Eight strictly correlated electrons in a dome-shaped dot

In the continuous plane, eight electrons have a density ρ ∝ √(1 − r²/4) for r < 2. Pairs at distance d repel with w = 1/d. V is the least mean repulsion of any plan, a joint distribution of the 8 positions with density ρ.

Bounds on V are rounded outwards (lower ones down, upper ones up), and percentages come from the printed numbers unless stated otherwise.

A first bound uses only ∫r²ρ = 8·1.6 = 12.8. As Σ_{i<j} d² = 8Σ|r_i|² − |Σr_i|², the mean d² of the 28 pairs is at most (2/7)·12.8 ≈ 3.66, and since w is falling and convex in d², V is at least 28 times w at that d²: V ≥ 14.6.

Upper bounds. The mean number N(r) within r is 1, 2, … at r = 0.584, 0.836, 1.04, 1.22, 1.39, 1.55, 1.73. Cut ρ into 1600 thin annuli of equal weight, deal them into 200 equally likely configurations, optimize each one's angles and rotate it at random. Placing electrons at N(r) = t, 1 + t, 2 + t, … for 0 < t < 1 gives V ≤ 17.6706, the zigzag t, 2 − t, 2 + t, 4 − t, 4 + t, … gives 17.6009, and annealing the deal gives 17.5856 (3 s).

Lower bounds. Suppose w ≥ g = u(r) + u(r′) + Σ_{l≤L} K_l(r, r′) cos lθ at all radii and mutual angles θ, where each kernel K_l is positive semidefinite. Summed over all pairs and self-pairs, its term is a sum of squared multipole moments, which average at least those of ρ (zero for l > 0). So V ≥ 7∫ρu + ½∬ρρK₀ − ½Σ∫ρK_l(r, r). A semidefinite program finds g in 18 radial splines, and interval arithmetic checks it everywhere, lowering it slightly where needed. Gaps to the best plan are relative to its repulsion:
L | unknowns | V ≥ | gap | time | g at r = r′ = 1.2
0 | 171 | 12.8457 | 27% | 3 s | 0.417
1 | 342 | 16.1269 | 8.3% | 5 s | 0.585 + 0.236 cos θ
2 | 513 | 17.1734 | 2.3% | 6 s | 0.679 + 0.366 cos θ + 0.103 cos 2θ
3 | 684 | 17.4962 | 0.51% | 5 s | 0.738 + 0.453 cos θ + 0.169 cos 2θ + 0.047 cos 3θ
4 | 855 | 17.5687 | 0.096% | 7 s | 0.772 + 0.507 cos θ + 0.211 cos 2θ + 0.077 cos 3θ + 0.018 cos 4θ
6 | 1197 | 17.5713 | 0.081% | 9 s | 0.775 + 0.512 cos θ + 0.215 cos 2θ + 0.081 cos 3θ + 0.021 cos 4θ + 0.001 cos 5θ
8 | 1539 | no gain | 0.081% | 11 s | 0.775 + 0.512 cos θ + 0.215 cos 2θ + 0.081 cos 3θ + 0.021 cos 4θ + 0.001 cos 5θ
Terms of g under 0.0005 in size are left out.

So 17.5713 ≤ V ≤ 17.5856. What follows is uncertified. In the best plan, multipole fluctuations account for 5% of the unrounded gap (l = 0), 12% (l = 1), 9% (l = 2), 4% (l = 3), 4% (l = 4), 2% (l = 5) and 5% (l = 6). The rest is any other l, w − g on the plan's pairs, and discretization.

The bound's derivative approximates the Kantorovich potential v = δV/δρ; a trap −v would balance the repulsion. The last three columns are averages over the best plan, for an electron at r and for the count within r:
r | N(r) | ρ | v − v(1.9) | r² × outward force | distance to nearest neighbour | count's variance
0.26 | 0.20 | 0.95 | 2.72 | 0.03 | 1.0 | 0.16
0.45 | 0.60 | 0.93 | 2.59 | 0.18 | 1.0 | 0.24
0.68 | 1.35 | 0.90 | 2.33 | 0.62 | 1.1 | 0.25
0.86 | 2.11 | 0.86 | 2.05 | 1.34 | 1.0 | 0.32
1 | 2.80 | 0.83 | 1.79 | 1.99 | 1.1 | 0.76
1.2 | 3.90 | 0.76 | 1.38 | 3.06 | 1.1 | 0.12
1.3 | 4.49 | 0.73 | 1.17 | 3.66 | 1.1 | 0.61
1.4 | 5.09 | 0.68 | 0.952 | 4.14 | 1.1 | 1.30
1.5 | 5.68 | 0.63 | 0.744 | 4.58 | 1.2 | 1.42
1.7 | 6.83 | 0.50 | 0.355 | 5.28 | 1.3 | 0.34
1.8 | 7.34 | 0.42 | 0.175 | 5.57 | 1.3 | 0.28
1.9 | 7.76 | 0.30 | 0 | 6.06 | 1.3 | 0.18

How closely the rounded series for g follow w at r = r′ = 1.2 (rounded and not yet lowered, they can slightly exceed it):
θ | w | L = 1 | L = 2 | L = 4 | L = 8
15° | 3.192 | 0.813 | 1.122 | 1.508 | 1.524
30° | 1.610 | 0.789 | 1.047 | 1.308 | 1.315
45° | 1.089 | 0.752 | 0.938 | 1.058 | 1.058
60° | 0.833 | 0.703 | 0.811 | 0.834 | 0.833
75° | 0.684 | 0.646 | 0.685 | 0.675 | 0.676
90° | 0.589 | 0.585 | 0.576 | 0.579 | 0.581
105° | 0.525 | 0.524 | 0.495 | 0.521 | 0.523
120° | 0.481 | 0.467 | 0.445 | 0.481 | 0.482
150° | 0.431 | 0.381 | 0.414 | 0.429 | 0.429
180° | 0.417 | 0.349 | 0.416 | 0.417 | 0.417

Each program's dual is a relaxed pair distribution. In any plan 8 + 2⟨Σ_{i<j} cos lθ⟩ is a mean square, but these distributions need to keep it nonnegative only for l ≤ L:
l | L = 1 | L = 2 | L = 4 | L = 8 | plan
1 | 0.3 | 0.2 | 0.1 | 0.1 | 0.04
2 | −42 | 1.3 | 1.6 | 1.7 | 1.8
3 | 28 | −33 | 1.2 | 1.2 | 0.4
4 | 44 | 34 | 0.5 | 0.8 | 1.6
5 | −17 | 10 | −1.3 | 1.5 | 0.5
6 | −13 | 33 | 24 | 21 | 22

Some of the plan's configurations, as radii and angles from the outermost, with their repulsion before rounding:
2.0 at 0°, 1.4 at 83°, 1.3 at 196°, 1.3 at 254°, 1.2 at 138°, 1.1 at 311°, 0.82 at 29°, 0.19 at 199°: repulsion 17.9
1.9 at 0°, 1.5 at 172°, 1.4 at 285°, 1.3 at 111°, 1.1 at 230°, 1.1 at 53°, 0.71 at 337°, 0.32 at 156°: repulsion 17.8
1.8 at 0°, 1.7 at 77°, 1.5 at 251°, 1.5 at 184°, 1.0 at 310°, 0.95 at 127°, 0.70 at 34°, 0.41 at 222°: repulsion 17.5
1.7 at 0°, 1.6 at 75°, 1.6 at 251°, 1.5 at 182°, 1.0 at 308°, 0.94 at 126°, 0.65 at 34°, 0.49 at 221°: repulsion 17.5
1.7 at 0°, 1.7 at 112°, 1.5 at 183°, 1.5 at 289°, 1.1 at 56°, 0.93 at 236°, 0.56 at 333°, 0.55 at 140°: repulsion 17.5